A separable force with a repulsive part

(a) An s wave u(r), with u(0) = 0, has the energy ∫u′² − g(∫Au)² + h(∫Bu)², where A = e^(−r/2), B = e^(−4r), g = 4 and h = 12. Enclose its lowest energy E₀.
(b) As in (a), with g = 8.
(c) As in (a), with g = 60.

Bounds are rounded outwards (lower ones down, upper ones up), and the test's values are rounded towards 1. Gaps and percentages come from the rounded numbers as printed.

(a) Dropping both positive terms, E₀ ≥ −g∫A² = −4(1) = −4. To keep the kinetic energy, let [·, ·] be the form of the inverse of κ² − d²/dr², so that [e^(−ar), e^(−br)] = 1/((a + b)(a + κ)(b + κ)). By Cauchy–Schwarz, E₀ ≥ −κ² exactly when g([A, A] − [A, B]²/(1/h + [B, B])) ≤ 1.

Without the repulsion, κ = 5/3 passes, as g[A, A] = 4(36/169) = 144/169 ≤ 1. So E₀ ≥ −25/9.

At κ = 3/2, [A, A] = 1/4, [A, B] = 2/99 and [B, B] = 1/242. The test gives 4(1/4 − (2/99)²/(127/1452)) ≤ 0.982, so E₀ ≥ −9/4.

At κ = 7/5, [A, A] = 100/361, [A, B] = 100/4617 and [B, B] = 25/5832. The test gives 4(100/361 − (100/4617)²/(511/5832)) ≥ 1.086, so E₀ < −49/25.

So −2.250 ≤ E₀ ≤ −1.960, a gap of 13% of the binding energy. Numerically (uncertified) E₀ ≈ −2.1937. On the same scale the lower bounds −4.000, −2.778 and −2.250 miss it by 82%, 27% and 2.6%, and the upper by 11%.

(b) Dropping both positive terms, E₀ ≥ −g∫A² = −8(1) = −8.

Without the repulsion, κ = 5/2 passes, as g[A, A] = 8(1/9) = 8/9 ≤ 1. So E₀ ≥ −25/4.

At κ = 7/3, [A, A] = 36/289, [A, B] = 4/323 and [B, B] = 9/2888. The test gives 8(36/289 − (4/323)²/(749/8664)) ≤ 0.983, so E₀ ≥ −49/9.

At κ = 9/4, [A, A] = 16/121, [A, B] = 32/2475 and [B, B] = 2/625. The test gives 8(16/121 − (32/2475)²/(649/7500)) ≥ 1.042, so E₀ < −81/16.

So −5.45 ≤ E₀ ≤ −5.06, a gap of 7.3% of the binding energy. Numerically (uncertified) E₀ ≈ −5.327. On the same scale the lower bounds −8.00, −6.25 and −5.45 miss it by 50%, 17% and 2.3%, and the upper by 5.0%.

(c) Dropping both positive terms, E₀ ≥ −g∫A² = −60(1) = −60.

Without the repulsion, κ = 8 passes, as g[A, A] = 60(4/289) = 240/289 ≤ 1. So E₀ ≥ −64.

At κ = 15/2, [A, A] = 1/64, [A, B] = 1/414 and [B, B] = 1/1058. The test gives 60(1/64 − (1/414)²/(535/6348)) ≤ 0.934, so E₀ ≥ −225/4.

At κ = 7, [A, A] = 4/225, [A, B] = 4/1485 and [B, B] = 1/968. The test gives 60(4/225 − (4/1485)²/(245/2904)) ≥ 1.061, so E₀ < −49.

So −56.3 ≤ E₀ ≤ −49.0, a gap of 14% of the binding energy. Numerically (uncertified) E₀ ≈ −52.24. On the same scale the lower bounds −60.0, −64.0 and −56.3 miss it by 15%, 23% and 7.8%, and the upper by 6.2%.